An infinite flat honeycomb sheet of S, with a cell of 6.4 bohr and model ions

The sheet has two axes of 6.4 bohr at 120°, and each cell holds S at ±(1/3, 2/3, 0), given as two fractions of those axes and a height z in bohr. The atoms are clamped model ions, with Z = 6, r_c = 0.8 for S. They repel as point charges, and attract an electron by −Z[erf(2r/r_c + 2) + erf(2r/r_c − 2)]/2r. Electrons, N = 12 per cell, move in all of three-dimensional space with kinetic energy p²/2 and repulsion 1/r (atomic units). Bound the ground-state energy per cell, e, in the limit of large periodic supercells. Then do the same for a second geometry (kagome sheet), with N = 18. That sheet has two axes of 8.1 bohr at 120°, and each cell holds S at (1/2, 0, 0), (0, 1/2, 0), (1/2, 1/2, 0), given as two fractions of those axes and a height z in bohr.

Bounds are rounded outwards (lower ones down, upper ones up). Gaps, percentages and bounds on energy differences come from the printed numbers.

From below. Replace the repulsion by erf(r/s)/r with s = 1.3, which is smaller and has a positive Fourier transform. Its energy then lies above its tangent at any reference charge (Onsager). Neutralize each ion by Gaussian clouds ∝ exp(−r²/w²), with the charges 6 (w = 1.7). The electrons become independent, and a cloud of charge q adds q erf(r/√(w² + s²))/r to its ion's potential, which makes it short-ranged:

r | 0.4 | 0.8 | 2 | 4
S | 1.9 | −0.73 | −0.56 | −0.012

The constants per cell are −N/(s√π) = −5.208 for the electrons' self-energy, −14.863 for the clouds', and 1.666 from the leftover repulsions Σqq′ erfc(d/√(w² + w′² + s²))/d between sites at distance d. They come from these pairs, at unrounded d:

pair | d | number per cell | energy
S–S | 3.695 | 3 | 1.633
S–S | 6.400 | 6 | 0.031
S–S | 7.390 | 3 | 0.002
others | – | – | 1×10⁻⁵

Neumann walls can only lower the levels, so cut space at a centred slab of thickness 10. Outside it the potential exceeds −0.0023, and electrons that find no lower level are placed at that floor. Each screened ion's potential is negative from the walls on, so adding its mirror images lowers the potential inside and makes it periodic. Those bands are certified with 1322 cosine and plane waves, where a Schur complement for the others costs 0.0060, and on 81 k-points, where concavity in k costs 0.032. With both allowances they sum to at least −4.432, and the occupied ones, with all but the farthest waves' part of that complement, are:

band | parity | near k = 0 | sampled range | electrons | energy
1 | even in z | −0.864 | −0.864 to −0.717 | 2 | −1.596
2 | even in z | −0.336 | −0.717 to −0.336 | 2 | −1.193
3 | even in z | −0.336 | −0.448 to −0.336 | 2 | −0.787
4 | even in z | −0.326 | −0.326 to 0.046 | 1.95 | −0.272
5 | odd in z | −0.288 | −0.288 to −0.140 | 2 | −0.442
6 | odd in z | 0.125 | −0.140 to 0.125 | 1.53 | −0.098
7 | even in z | −0.027 | −0.031 to 0.167 | 0.32 | −0.009
8 | even in z | −0.027 | −0.027 to 0.189 | 0.17 | −0.001
The floor takes the other 0.03 of the 12 electrons, with energy −7×10⁻⁵. The energies total −4.398. Concavity, the farthest waves and rounding take off another 0.034.

From above. Take Bloch orbitals that vanish on the walls (1213 waves, periodic parts frozen around each of 25 k-points). Confining the electric field to the slab can only raise its energy (Thomson), which bounds the electrostatics by an Ewald sum over mirror images, whose cores only repel. The freezing damps exchange at separation r by no more than a factor 1 − (r/15)², and what lies beyond is negative and dropped.

trial state | kinetic | ions and Hartree ≤ | exchange ≤ | e ≤ | time
unpolarized | 7.536 | −22.314 | −3.938 | −18.71 | 18 s

The lower bound depends on the clouds as follows, each with its own s. The sums list the three constants in the order above, and gaps are relative to the trial state's exchange energy.

clouds | s | constants + bands | e ≥ | gap to −18.71, over 3.938 | time
points (w = 0) | 2.1 | −3.224 − 19.344 + 0.376 − 3.944 | −26.14 | 189% | 1 s
6 (w = 1.7) | 1.3 | −5.208 − 14.863 + 1.666 − 4.432 | −22.84 | 105% | 1 s

At fixed clouds, s trades two losses, measured here in the best trial state: the dropped repulsion erfc(r/s)/r, mirror images included, and the energy of the density's fluctuations about its mean.

s | dropped repulsion | fluctuations | constants + bands | e ≥
0.59 | 0.330 | 7.82 | −11.475 − 16.409 + 1.026 − 1.306 | −28.17
0.91 | 0.815 | 4.09 | −7.440 − 15.802 + 1.245 − 2.251 | −24.25
1.3 | 1.72 | 2.25 | −5.208 − 14.863 + 1.666 − 4.432 | −22.84
1.6 | 2.65 | 1.55 | −4.231 − 14.066 + 2.120 − 6.974 | −23.16
2 | 4.14 | 1.03 | −3.385 − 12.989 + 2.910 − 10.867 | −24.34

The walls can also be moved in. The spreads are the electrons' uncertified rms z.

slab | potential outside ≥ | e ≥ (Neumann) | spread | e ≤ (Dirichlet) | spread
6 | −0.20 | −23.41 | some at the floor | −18.28 | 1.09
8 | −0.025 | −22.89 | some at the floor | −18.66 | 1.19
10 | −0.0023 | −22.84 | some at the floor | −18.71 | 1.23

So −22.84 ≤ e ≤ −18.71, a gap of 0.344 per electron. Per cell it is 105% of the trial exchange energy and 22% of the upper bound's size. Narrowing the slab to 6 costs 0.57 below and 0.43 above, and there the proved floor outside, which is not sharp, limits the Fermi level. At s = 1.3 the two losses make up 41.6% and 54.5% of the gap, and the band sum's allowances 0.9%, which leaves 3.0% for the rest.

The second sheet. With s = 1.3 and the clouds 6 (w = 1.7), the pair terms include 1.926 from 6 S–S at 4.050, 0.009 from 6 S–S at 7.015 and 0.001 from 9 S–S at 8.100. In a slab of 10, the floor outside is −0.0035 and the bands fill to −0.00755:

band | parity | near k = 0 | sampled range | electrons | energy
1 | even in z | −0.823 | −0.823 to −0.755 | 2 | −1.570
2 | even in z | −0.502 | −0.715 to −0.502 | 2 | −1.322
3 | even in z | −0.494 | −0.543 to −0.494 | 2 | −1.044
4 | even in z | −0.494 | −0.494 to −0.279 | 2 | −0.712
5 | even in z | −0.276 | −0.276 to −0.143 | 2 | −0.440
6 | even in z | −0.276 | −0.276 to −0.097 | 2 | −0.312
7 | odd in z | −0.262 | −0.262 to −0.190 | 2 | −0.443
8 | odd in z | 0.013 | −0.151 to 0.013 | 1.96 | −0.204
9 | odd in z | 0.013 | −0.033 to 0.013 | 0.98 | −0.021
10 | even in z | 0.015 | −0.030 to 0.057 | 1.06 | −0.019
The energies total −6.087. Concavity, the farthest waves and rounding take off another 0.049.

trial state | kinetic | ions and Hartree ≤ | exchange ≤ | e ≤ | time
unpolarized | 11.155 | −33.515 | −5.857 | −28.21 | 23 s

clouds | s | constants + bands | e ≥ | gap to −28.21, over 5.857 | time
points (w = 0) | 2.1 | −4.836 − 29.015 + 0.341 − 5.451 | −38.97 | 184% | 4 s
6 (w = 1.7) | 1.3 | −7.812 − 22.294 + 1.936 − 6.136 | −34.31 | 104% | 4 s

s | dropped repulsion | fluctuations | constants + bands | e ≥
0.59 | 0.482 | 11.8 | −17.213 − 24.614 + 1.105 − 1.776 | −42.50
0.91 | 1.19 | 6.17 | −11.160 − 23.703 + 1.384 − 3.017 | −36.50
1.3 | 2.52 | 3.40 | −7.812 − 22.294 + 1.936 − 6.136 | −34.31
1.6 | 3.88 | 2.35 | −6.347 − 21.099 + 2.546 − 9.803 | −34.71
2 | 6.07 | 1.55 | −5.078 − 19.484 + 3.632 − 15.458 | −36.39

slab | potential outside ≥ | e ≥ (Neumann) | spread | e ≤ (Dirichlet) | spread
6 | −0.29 | −35.82 | some at the floor | −27.57 | 1.06
8 | −0.037 | −34.40 | some at the floor | −28.13 | 1.16
10 | −0.0035 | −34.31 | 1.26 | −28.21 | 1.20

So −34.31 ≤ e ≤ −28.21, a gap of 0.339 per electron. Per atom (2 in the first cell and 3 in the second), the second energy minus the first lies between −2.09 and 2.02, though the upper bounds alone differ by −0.05.